30 free fermions in a polyomino of 16 squares

· · A B ·
C D E F ·
G H I J K
L M N O P

A to P are unit squares. Spinless fermions fill the lowest 30 levels λₙ of the continuum −∇² in their union, which has hard walls. Bound each level and the total energy. Do these levels obey Pólya's conjecture?

Bounds are rounded outwards (lower ones down, upper ones up), and the levels' ratios to Pólya's bound are rounded down. Gaps and percentages come from the printed bounds.

With area 16, the Li–Yau bound on the sum is 2π×30²/16 ≥ 353.4. Cutting the region into rectangles, and freeing each side that isn't entirely wall, lowers every level. A rectangle's levels are π² times the sum of (half-waves/length)² along x and y:

piece | size | hard on | levels/π²
AB | 2×1 | left, right, top | (1/2)² + (1/2)² = 1/2; 1 + (1/2)² = 5/4; (1/2)² + (3/2)² = 5/2; (3/2)² + (1/2)² = 5/2; too high: 1 + (3/2)² = 13/4
CDEFGHIJLMNO | 4×3 | left, bottom | (1/8)² + (1/6)² = 25/576; (3/8)² + (1/6)² = 97/576; (1/8)² + (1/2)² = 17/64; (3/8)² + (1/2)² = 25/64; (5/8)² + (1/6)² = 241/576; (5/8)² + (1/2)² = 41/64; (1/8)² + (5/6)² = 409/576; (7/8)² + (1/6)² = 457/576; (3/8)² + (5/6)² = 481/576; (7/8)² + (1/2)² = 65/64; (5/8)² + (5/6)² = 625/576; (9/8)² + (1/6)² = 745/576; (1/8)² + (7/6)² = 793/576; (7/8)² + (5/6)² = 841/576; (3/8)² + (7/6)² = 865/576; (9/8)² + (1/2)² = 97/64; (5/8)² + (7/6)² = 1009/576; (11/8)² + (1/6)² = 1105/576; (9/8)² + (5/6)² = 1129/576; (7/8)² + (7/6)² = 1225/576; (11/8)² + (1/2)² = 137/64; (1/8)² + (3/2)² = 145/64; (3/8)² + (3/2)² = 153/64; too high: (11/8)² + (5/6)² = 1489/576
KP | 1×2 | right, bottom, top | (1/2)² + (1/2)² = 1/2; (1/2)² + 1 = 5/4; (1/2)² + (3/2)² = 5/2; (3/2)² + (1/2)² = 5/2; too high: (3/2)² + 1 = 13/4

Hard partitions raise every level:

piece | size | levels/π²
AB | 2×1 | (1/2)² + 1 = 5/4; 1 + 1 = 2; (3/2)² + 1 = 13/4; too high: (1/2)² + 2² = 17/4
CDEFGHIJLMNO | 4×3 | (1/4)² + (1/3)² = 25/144; (1/2)² + (1/3)² = 13/36; (1/4)² + (2/3)² = 73/144; (3/4)² + (1/3)² = 97/144; (1/2)² + (2/3)² = 25/36; (3/4)² + (2/3)² = 145/144; (1/4)² + 1 = 17/16; 1 + (1/3)² = 10/9; (1/2)² + 1 = 5/4; 1 + (2/3)² = 13/9; (3/4)² + 1 = 25/16; (5/4)² + (1/3)² = 241/144; (1/4)² + (4/3)² = 265/144; 1 + 1 = 2; (5/4)² + (2/3)² = 289/144; (1/2)² + (4/3)² = 73/36; (3/4)² + (4/3)² = 337/144; (3/2)² + (1/3)² = 85/36; (5/4)² + 1 = 41/16; (3/2)² + (2/3)² = 97/36; 1 + (4/3)² = 25/9; (1/4)² + (5/3)² = 409/144; (1/2)² + (5/3)² = 109/36; (7/4)² + (1/3)² = 457/144; (3/2)² + 1 = 13/4; too high: (3/4)² + (5/3)² = 481/144
KP | 1×2 | 1 + (1/2)² = 5/4; 1 + 1 = 2; 1 + (3/2)² = 13/4; too high: 2² + (1/2)² = 17/4

Crouzeix–Raviart levels μₙ on triangles of diameter at most h give 1/λₙ ≤ 1/μₙ + (0.1893h)² (Liu). This proves λ₃₆ ≥ 33.8, which lets the Lehmann–Goerisch method turn 35 piecewise polynomial Ritz functions into lower bounds. Level by level, there are four lower bounds and two upper ones:

n | ≥ cut | ≥ enclosing 5×4 box | ≥ Liu | ≥ Lehmann | ≤ Ritz | ≤ partitioned
1 | 0.42 | 1.01 | 1.47 | 1.47871 | 1.47872 | 1.72
2 | 1.66 | 2.19 | 2.97 | 2.98099 | 2.98100 | 3.57
3 | 2.62 | 2.86 | 3.79 | 3.80695 | 3.80696 | 5.01
4 | 3.85 | 4.04 | 5.16 | 5.18066 | 5.18068 | 6.65
5 | 4.12 | 4.16 | 5.76 | 5.77489 | 5.77490 | 6.86
6 | 4.93 | 5.94 | 7.31 | 7.34179 | 7.34180 | 9.94
7 | 4.93 | 6.02 | 7.64 | 7.66462 | 7.66463 | 10.49
8 | 6.32 | 6.93 | 9.23 | 9.28745 | 9.28747 | 10.97
9 | 7.00 | 7.13 | 10.54 | 10.59758 | 10.59759 | 12.34
10 | 7.83 | 8.78 | 10.96 | 11.01415 | 11.01417 | 12.34
11 | 8.24 | 9.10 | 11.53 | 11.59582 | 11.59583 | 12.34
12 | 10.02 | 10.26 | 12.48 | 12.54703 | 12.54705 | 14.26
13 | 10.70 | 10.48 | 13.09 | 13.16476 | 13.16478 | 15.43
14 | 12.33 | 11.44 | 15.06 | 15.15408 | 15.15410 | 16.52
15 | 12.33 | 11.86 | 15.83 | 15.93252 | 15.93254 | 18.17
16 | 12.76 | 12.33 | 15.99 | 16.10725 | 16.10727 | 19.74
17 | 13.58 | 13.42 | 17.01 | 17.15887 | 17.15890 | 19.74
18 | 14.41 | 14.82 | 18.57 | 18.73826 | 18.73830 | 19.74
19 | 14.82 | 15.42 | 19.12 | 19.27598 | 19.27601 | 19.81
20 | 14.95 | 15.81 | 19.60 | 19.73920 | 19.73921 | 20.02
21 | 17.28 | 16.18 | 21.00 | 21.21966 | 21.21972 | 23.10
22 | 18.93 | 16.67 | 21.69 | 21.89129 | 21.89136 | 23.31
23 | 19.34 | 17.00 | 22.98 | 23.23056 | 23.23065 | 25.30
24 | 20.99 | 18.97 | 23.38 | 23.62697 | 23.62714 | 26.60
25 | 21.12 | 19.73 | 24.32 | 24.57697 | 24.57715 | 27.42
26 | 22.36 | 19.76 | 25.27 | 25.54847 | 25.54877 | 28.04
27 | 23.59 | 19.96 | 26.08 | 26.36392 | 26.36431 | 29.89
28 | 24.67 | 21.73 | 26.72 | 27.05123 | 27.05151 | 31.33
29 | 24.67 | 21.81 | 27.94 | 28.26230 | 28.26296 | 32.08
30 | 24.67 | 22.60 | 28.38 | 28.75907 | 28.75957 | 32.08

Below, bracketing sums the cut and partitioned columns, and the finer Liu row and the last row sum theirs. The other rows are separate runs. Rows with a polynomial degree use Lehmann–Goerisch and Ritz, on meshes that are plain or graded towards the re-entrant corners. Liu's totals are compared with the last upper bound.

method | size | total ≥ | total ≤ | gap/upper | time
bracketing | 3 and 3 pieces | 385 | 535 | 28% | –
Liu, h = 0.35 | 732 edges | 419.0 | – | 12% | 0.2 s
Liu, h = 0.088 | 12144 edges | 470.8 | – | 0.90% | 3.9 s
degree 2 | 221 functions | no bound, as Ritz value 35 is 35.67 | 493.1 | – | 20 ms
degree 3 | 523 functions | 470.0 | 476.1 | 1.3% | 60 ms
degree 3, graded | 727 functions | 471.7 | 475.8 | 0.86% | 80 ms
degree 5, graded | 2671 functions | 475.0720 | 475.0751 | 0.00065% | 0.3 s

Pólya's λₙ ≥ 4πn/16 holds for all 30: in order, the levels are at least 1.88, 1.89, 1.61, 1.64, 1.47, 1.55, 1.39, 1.47, 1.49, 1.40, 1.34, 1.33, 1.28, 1.37, 1.35, 1.28, 1.28, 1.32, 1.29, 1.25, 1.28, 1.26, 1.28, 1.25, 1.25, 1.25, 1.24, 1.23, 1.24, 1.22 times as high. Summed, it would give 365.2, or 77% of the last upper bound.